The Neumann gap of a polyomino of 15 squares

A B · · ·
· C · · D
E F G H I
J K L M ·
N · · O ·

With ∂ψ/∂n = 0 on the boundary of these 15 unit squares, the continuum −∇² has λ₁ = 0. Bound λ₂. How good are the upper bounds from its area and moments?

Bounds are rounded outwards (lower ones down, upper ones up). Widths and ratios come from the printed bounds.

Let m be the mean of ψ on a square. Over adjacent pairs, Σ(m − m′)² ≤ ∫|∇ψ|², and the variance within the squares is at most ∫|∇ψ|²/π². Adding the variances between and within them gives 1/λ₂ ≤ 1/a + 1/π², where a is the gap of the squares' graph Laplacian.

Dropping EJ, GL and HM leaves a tree. Join every pair of squares by its path. By Cauchy–Schwarz, 15/a is at most the largest total length of the paths through one link.

link | smaller side | sizes | each side's summed distances to it | total length
FK | JKLMNO | 6, 9 | 9, 17 | 6×9 + 9×9 + 6×17 = 237
FG | DGHI | 4, 11 | 6, 22 | 4×11 + 11×6 + 4×22 = 198
GH | DHI | 3, 12 | 3, 33 | 3×12 + 12×3 + 3×33 = 171
KL | LMO | 3, 12 | 3, 29 | 3×12 + 12×3 + 3×29 = 159
CF | ABC | 3, 12 | 3, 26 | 3×12 + 12×3 + 3×26 = 150
HI | DI | 2, 13 | 1, 45 | 2×13 + 13×1 + 2×45 = 129
LM | MO | 2, 13 | 1, 41 | 2×13 + 13×1 + 2×41 = 121
BC | AB | 2, 13 | 1, 38 | 2×13 + 13×1 + 2×38 = 115
JK | JN | 2, 13 | 1, 32 | 2×13 + 13×1 + 2×32 = 103
DI | D | 1, 14 | 0, 58 | 14 + 58 = 72
MO | O | 1, 14 | 0, 54 | 14 + 54 = 68
AB | A | 1, 14 | 0, 51 | 14 + 51 = 65
JN | N | 1, 14 | 0, 45 | 14 + 45 = 59
EF | E | 1, 14 | 0, 31 | 14 + 31 = 45

So a ≥ 5/79 and λ₂ ≥ 0.0628. The full Laplacian has the diagonal (1, 2, 2, 1, 2, 4, 3, 3, 2, 3, 3, 3, 3, 1, 1). With 0.166 taken off it, the pivots are 0.834, 0.635, 0.259, 0.834, 1.83, −0.571, 4.59, 2.62, 0.253, 2.57, 3.68, 2.48, 1.26, 0.419, 0.011. Only F's is negative, so a > 0.166 and λ₂ ≥ 0.163. From above, try a bilinear ψ with these corner values:

 21  21  20   ·   ·   ·
 22  18  16   · −19 −19
  6   8   5  −7 −16 −18
  6   4  −1  −7 −13 −17
  5   4  −2  −9 −11   ·
  5   5   · −11 −11   ·

Summed from A to O, ∫|∇ψ|² = (46 + 88 + 700 + 34 + 40 + 250 + 576 + 360 + 82 + 16 + 184 + 268 + 112 + 4 + 16)/6 = 1388/3, ∫ψ² = (15148 + 12700 + 5320 + 11680 + 1312 + 700 + 504 + 4338 + 9256 + 820 + 148 + 946 + 3652 + 814 + 3976)/36 = 35657/18 and ∫ψ = −3/4. Without its mean, ψ gives λ₂ ≤ 0.234. On triangles of diameter h, Crouzeix–Raviart elements with Liu's correction, and conforming linear ones, give these lower and upper bounds:

h | edges | lower | upper | width/upper | time
1 | 103 | 0.184 | 0.235 | 22% | 10 ms
1/2 | 386 | 0.197 | 0.218 | 9.6% | 20 ms
1/4 | 1492 | 0.2029 | 0.2107 | 3.7% | 40 ms
1/8 | 5864 | 0.2051 | 0.2082 | 1.5% | 0.3 s (also bounding λ₃ to λ₆)

From the picture's lower left corner, the centroid is (13/6, 71/30), the variances of x and y are 367/180 and 1379/900, and their covariance is −1/9. So 4x − y, less its mean, gives λ₂ ≤ 0.486, which is 2.3 times the table's 0.2082. The disc of equal area (Szegő–Weinberger) gives 1.8412²π/15 ≤ 0.711, or 3.4 times.